Sturmian bounds for H₆⁵⁺ as a piece of the triangular lattice

Nuclei 1–6, each of charge 1, are fixed in the xy plane at (0,0), (1,1), (1,3), (2,2), (3,1) and (5,1), with x in units of 0.75 and y in units of 0.75√3. An electron in ℝ³, at distances r₁, …, r₆ from them, has H = −½Δ − 1/r₁ − … − 1/r₆ in atomic units. We enclose its ground energy E.

Bounds are rounded outwards (lower ones down, upper ones up), and the ratios Mv/v up for E's lower bound and down for its upper one. Gaps and percentages of −E come from the printed bounds.

The point group C₃h makes the sites within {1,3,6} and {2,4,5} equivalent. The table gives the distances Rᵢⱼ, the potential of the other charges Zⱼ, and ⟨H⟩ (rounded up) in each nucleus's own 1s orbital. Distances, overlaps and matrices are shown rounded, but used unrounded.
site | to 1 | to 2 | to 3 | to 4 | to 5 | to 6 | Σ Zⱼ/Rᵢⱼ | 1s energy
1 | 0 | 1.5 | 3.97 | 3 | 2.60 | 3.97 | 1.89 | −2.29
2 | 1.5 | 0 | 2.60 | 1.5 | 1.5 | 3 | 2.72 | −2.95
Site 2 gives E ≤ −2.95, and merging all 6 units of charge gives E ≥ −18.

In the inner product of −½Δ + k²/2, k/rᵢ = Σₙ Pᵢₙ/n, where Pᵢₙ projects on the n² Sturmians of shell n about site i (hydrogen orbitals, all with exponent k). So H ≥ −k²/2 exactly when K = Σ ZᵢPᵢₙ/n is at most k (Birman–Schwinger). Past shell N, replacing 1/n by 1/(N+1) raises K and gives a lower bound on E, while replacing it by 0 gives an upper bound. As Σₙ Pᵢₙ = 1, either leaves a finite matrix.

For N = 1, K ≤ 3 + ½Σ ZᵢPᵢ₁, and that sum's nonzero eigenvalues are those of Mᵢⱼ = S(Rᵢⱼ)Zⱼ, with the overlap S(R) = (1+kR)e^(−kR). For a positive v, the top one lies between the least and greatest (Mv)ᵢ/vᵢ (Collatz–Wielandt). At k = 3.6, S(1.5) = 0.029, S(2.60) = 0.00090 and the rest are under 0.0005. Here are M, with its columns summed over equivalent sites, and a v:
M | 1,3,6 | 2,4,5 | v | Mv/v
1 | 1.000 | 0.030 | 1 | 1.031
2 | 0.030 | 1.058 | 1 | 1.088
So K ≤ 3 + 1.088/2 ≤ 3.6, and E ≥ −6.48.
For the upper bound, K ≥ Σ ZᵢPᵢ₁. At k = 1.7, S(1.5) = 0.277, S(2.60) = 0.065, S(3) = 0.037 and S(3.97) = 0.0091. Here are M, with its columns summed over equivalent sites, and a v:
M | 1,3,6 | 2,4,5 | v | Mv/v
1 | 1.018 | 0.380 | 1 | 1.777
2 | 0.380 | 1.554 | 2 | 1.744
So K reaches 1.744 ≥ 1.7, and E ≤ −1.445.

More shells, with k tuned, give these bounds in interval arithmetic. Only functions invariant under C₃h are needed, as the ground state is positive.
N | functions | tail 6/(N+1) | lower | upper | gap/(−E) | time
1 | 2 | 3 | −6.26 | −1.49 | 141% | 30 ms
2 | 8 | 2 | −4.08 | −2.20 | 56% | 20 ms
3 | 20 | 3/2 | −3.58 | −2.76 | 24% | 20 ms
4 | 40 | 6/5 | −3.45 | −3.11 | 10% | 30 ms
6 | 112 | 6/7 | −3.400 | −3.353 | 1.4% | 40 ms
8 | 240 | 2/3 | −3.392 | −3.373 | 0.56% | 0.1 s
12 | 728 | 6/13 | −3.3872 | −3.3814 | 0.17% | 0.8 s
16 | 1632 | 6/17 | −3.3861 | −3.3835 | 0.077% | 4.2 s
17 | 1938 | 1/3 | −3.3860 | −3.3837 | 0.068% | 6.9 s
From N = 8 to 17 the gap falls like N^−2.8. The upper bound passes site 2's −2.95 by N = 4. An uncertified Ritz calculation in 294 Gaussians gives −3.3851.

A cut only misprices the weight beyond it. Here, uncertified, are the N = 17 trial state's weights ⟨Pᵢₙ⟩ in percent, the Gaussians' ⟨1/rᵢ⟩ = −∂E/∂Zᵢ, and the same derivative of the N = 2 lower bound.
site | n=1 | 2 | 3 | 4 | 5 | 6 | n>6 | ⟨1/rᵢ⟩ | at N=2
1 | 1.9 | 8.2 | 22.6 | 31.9 | 22.1 | 7.5 | 5.8 | 0.456 | 0.834
2 | 30.9 | 35.8 | 24.6 | 5.9 | 1.2 | 0.5 | 1.1 | 0.967 | 1.34
So ⟨−½Δ⟩ ≈ −3.385 + 3×0.456 + 3×0.967 ≈ 0.88. Cutting only some sites from 12 shells to 2 drops the lower bound from −3.388 to −3.890 for {1,3,6} (15% of −E) and −3.455 for {2,4,5} (2.0%).

Multiplying every length by t, at N = 12, with the nuclear repulsion U ≥ 6.910/t:
t | E | gap/(−E) | E + U at least
0.25 | [−8.4207, −8.4184] | 0.027% | 19.2
0.5 | [−5.5170, −5.5136] | 0.062% | 8.30
0.75 | [−4.1733, −4.1688] | 0.11% | 5.04
1 | [−3.3872, −3.3814] | 0.17% | 3.52
1.25 | [−2.8675, −2.8602] | 0.26% | 2.66
1.5 | [−2.4972, −2.4880] | 0.37% | 2.10
2 | [−2.005, −1.990] | 0.75% | 1.45
E rises with t (Lieb–Simon), so each row's lower bound holds out to the next, starting from −18 at t = 0. That keeps E + U above hydrogen's −0.5 for all t ≤ 2.